Rydberg blockade on an 18-site patch of the maple-leaf lattice, at detuning Δ = 1

18 atoms sit on a triangular grid of spacing 1 (dots are empty):
   .   1   2   .
 3   4   5   6   .
   7   .   8   9
10  11  12  13  14
  15  16  17   .
 .   .   .  18   .
A radius of 1.9 blockades 57 pairs. No such pair may be doubly excited. In units of half the Rabi frequency, H = −Σ σˣᵢ − Δk on the allowed configurations, where k counts excited atoms and Δ = 1. Bound the lowest energy E₀.

Bounds, including those on Hψ/ψ, ⟨k⟩ and the cliques' levels, are rounded outwards (lower ones down, upper ones up). Widths come from the printed bounds.

Keeping the blockade only inside the cliques {1,2,4,5}, {3,7,10}, {6,8,9,13}, {11,12,15,16}, {14,17}, {18} enlarges the space, which can only lower the energy. Each clique is then a superatom whose drive grows as √size, with lowest level −(1 + √(1 + 4×4))/2 > −2.562, −(1 + √(1 + 4×3))/2 > −2.303, −(1 + √(1 + 4×2))/2 = −2 and −(1 + √(1 + 4×1))/2 > −1.619, so E₀ ≥ −3×2.562 − 2.303 − 2 − 1.619 = −13.608.

Off-diagonal elements are ≤ 0, so E₀ ≥ min Hψ/ψ for any ψ > 0 (Barta). The N(k) configurations with k excitations leave at most F(k) atoms free to be excited. Take ψ = 0.77ᵏ. Then Hψ/ψ (last column) is lowest for an excited set that leaves the most free:
k | N | such a set | its free atoms | F | −k/0.77 − k − 0.77F ≥
0 | 1 | {} | {1…18} | 18 | −13.86
1 | 18 | {18} | {1…12,14,15} | 14 | −13.08
2 | 96 | {14,18} | {1…7,10,11,12,15} | 11 | −13.07
3 | 178 | {6,14,18} | {3,4,7,10,11,12,15} | 7 | −12.29
4 | 109 | {10,12,14,18} | {1,2,4,6} | 4 | −12.28
5 | 20 | {4,6,10,12,14} | {18} | 1 | −12.27
6 | 1 | {4,6,10,12,14,18} | {} | 0 | −13.8
So this ψ gives E₀ ≥ −13.86. From above, ψ = 0.7ᵏ weights the rows by N×0.49ᵏ ≈ 1, 8.82, 23.0, 20.9, 6.28, 0.565, 0.0138. The unrounded weights give ⟨k⟩ ≥ 2.402, so E₀ ≤ −(1 + 2/0.7)⟨k⟩ ≤ −9.26.

Now let ψ be any function of k. Barta gives E₀ ≥ −12.48 if every ratio r(k) = ψ(k+1)/ψ(k) has F(k)r(k) ≤ 12.48 − k − k/r(k−1). Rounding each down:
  r(0) = 12.48/18 → 0.693
  r(1) = (12.48 − 1 − 1/0.693)/14 → 0.716
  r(2) = (12.48 − 2 − 2/0.716)/11 → 0.698
  r(3) = (12.48 − 3 − 3/0.698)/7 → 0.74
  r(4) = (12.48 − 4 − 4/0.74)/4 → 0.768
  r(5) = (12.48 − 5 − 5/0.768)/1 → 0.969
and finally 12.48 − 6 − 6/0.969 ≈ 0.29 ≥ 0. This is a tridiagonal eigenproblem with squared off-diagonals (k+1)F(k) = 18, 28, 33, 28, 20, 6. Rayleigh's upper bound replaces F(k) by its mean (k+1)N(k+1)/N(k), giving 18, 2²×96/18 ≈ 21.3, 3²×178/96 ≈ 16.7, 4²×109/178 ≈ 9.80, 5²×20/109 ≈ 4.59, 6²×1/20 ≈ 1.80.

Barta's and Rayleigh's bounds, each optimized separately, with parameters counted after symmetry and widths relative to the 4.1084 that driving provably gains below −6:
  ψ(k), from the two tridiagonal eigenvalues (6 parameters): [−12.4703, −9.3953], 75%
  a factor per excited atom (18 parameters): [−12.3412, −9.9965], 57%
  × a function of k (23 parameters): [−11.2294, −10.0236], 29%
  × a factor per free atom (40 parameters, 0.1 s): [−10.4185, −10.0906], 8.0%
  × pair factors at distance 2 in the blockade graph (106 parameters, 0.8 s): [−10.2136, −10.1044], 2.7%
  eigenvector (all 423 configurations): [−10.1085, −10.1084]

Eigenvectors also give E₀ ≥ −9.3225 at Δ = 0.75 and −11.0424 at 1.25. By concavity in Δ, the ground state's ⟨k⟩ lies between 4(10.1084 − 9.3225) = 3.1436 and 4(11.0424 − 10.1084) = 3.736.